²⁰O in the d5/2–s1/2–d3/2 shell model with a Gaussian force, spin 1

²⁰O is modelled as four neutrons outside an inert ¹⁶O core, in the finite basis of the orbits 0d5/2, 1s1/2 and 0d3/2 at ε = 0, 0.9 and 5.1 MeV. They interact only through the force v exp(−r₁₂²/(0.6 b)²), for oscillator orbitals of length b, with v = −60 MeV in spin singlets and 0 MeV in triplets. Bound E, the lowest of the 12 levels with spin I = 1.

Bounds are rounded outwards (lower ones down, upper ones up). Gaps come from the printed numbers.

Diagonal elements of the interaction V, in MeV:
d5/2–d5/2, J = 0, 2, 4: −2.05, −0.54, −0.27
d5/2–s1/2, J = 2, 3: −0.72, 0
d5/2–d3/2, J = 1…4: 0, −0.27, 0, −1.09
s1/2–s1/2, J = 0: −1.68
s1/2–d3/2, J = 1, 2: 0, −0.48
d3/2–d3/2, J = 0, 2: −1.37, −0.32
Between J = 0 pairs in d5/2, s1/2, d3/2, V ≈ [−2.05, −0.66, −1.67; −0.66, −1.68, −0.54; −1.67, −0.54, −1.37].

Average over all determinants of (d5/2)⁴. Pair counts times means of the unrounded V are 6·(−0.481) for d5/2–d5/2. With Σε = 0, this centroid, taken without regard to spin, is −2.89.

H is the sum over 6 pairs of V + (ε₁ + ε₂)/3, whose lowest eigenvalues are at least −2.993 (J = 0), −1.247 (J = 2), −0.762 (J = 0) and −0.533 (J = 4). So E ≥ 6·(−2.993) ≥ −17.96. By Yang's bound one pair state holds at most 4·10/(2·12) = 5/3 pairs, so filling the multiplets gives E ≥ (5/3)·(−2.993) + (13/3)·(−1.247) ≥ −10.40.

Minimizing ⟨H⟩ over two-body density matrices that obey necessary conditions gives a lower bound. Coupled to good angular momentum, the matrix has 30 entries, with ⟨I²⟩ = 2 (which fixes the spin only on average). D, Q and G require ⟨O†O⟩ ≥ 0 for O = aa, a†a† and a†a, and T1 and T2 require ⟨O†O + OO†⟩ ≥ 0 for a†a†a† and a†a†a, in blocks labelled by the rank of O. Where a row's optimum clearly violates a block not yet imposed, one is named.
conditions | blocks, largest size | E ≥ | gap | violated eigenvalue | time
D | 5, 5 | −10.83 | 239% | G(1): −1.1 | 20 ms
DQ | 10, 5 | −10.83 | 239% | G(1): −1.1 | 30 ms
DG | 11, 8 | −5.19 | 89% | T2(1/2): −0.031 | 60 ms
DQG | 16, 8 | −5.19 | 89% | T2(1/2): −0.031 | 50 ms
+T1 | 22, 10 | −5.19 | 89% | T2(1/2): −0.027 | 70 ms
+T2 | 29, 32 | −5.11 | 87% | – | 0.2 s
From above, diagonalization (72 states, 20 ms) gives −1.82. So −5.11 ≤ E ≤ −1.82 MeV, with the lower bound from the +T2 row, whose own certificate isn't printed. Gaps to that upper bound are shares of 3.77 MeV, the depth of V's lowest eigenvalue.

In the trial state, the DQG certificate's squares make up its gap of 3.37 MeV (G 98%, D 2%). Of its 6 G blocks, these matter most. Listed, from unrounded values, are the lowest eigenvalue at the DQ optimum, the MeV lost if the block is dropped, its squares' value in the trial state, and the main transitions in its leading square.
block | eigenvalue | loss | value | transitions
(1) | −1.06 | 2.4 | 0.80 | 74% d3/2→d5/2, 20% d3/2→d3/2
(3) | −0.44 | 0.79 | 2.14 | 42% d3/2→d5/2, 29% d5/2→d5/2, 13% d3/2→d3/2
(2) | −0.44 | 0.012 | 0.34 | 46% d3/2→s1/2, 31% d3/2→d5/2, 12% s1/2→d5/2

The orbits' occupations (uncertified), and the number of pairs in the fullest J = 0 state:
optimum | d5/2 | s1/2 | d3/2 | pairs
DQ | 2.42 | 1.06 | 0.51 | 3.51
DQG | 3.57 | 0.34 | 0.09 | 1.39
+T1 | 3.56 | 0.34 | 0.10 | 1.38
+T2 | 3.58 | 0.33 | 0.09 | 1.34
diagonalization | 2.98 | 1.00 | 0.02 | 0.01

With ⟨H⟩ ≤ −1.82 added, the last rung proves that the lowest state has, on average, 1.49 to 4.00 nucleons in d5/2, 0.00 to 2.00 in s1/2 and 0.00 to 1.09 in d3/2.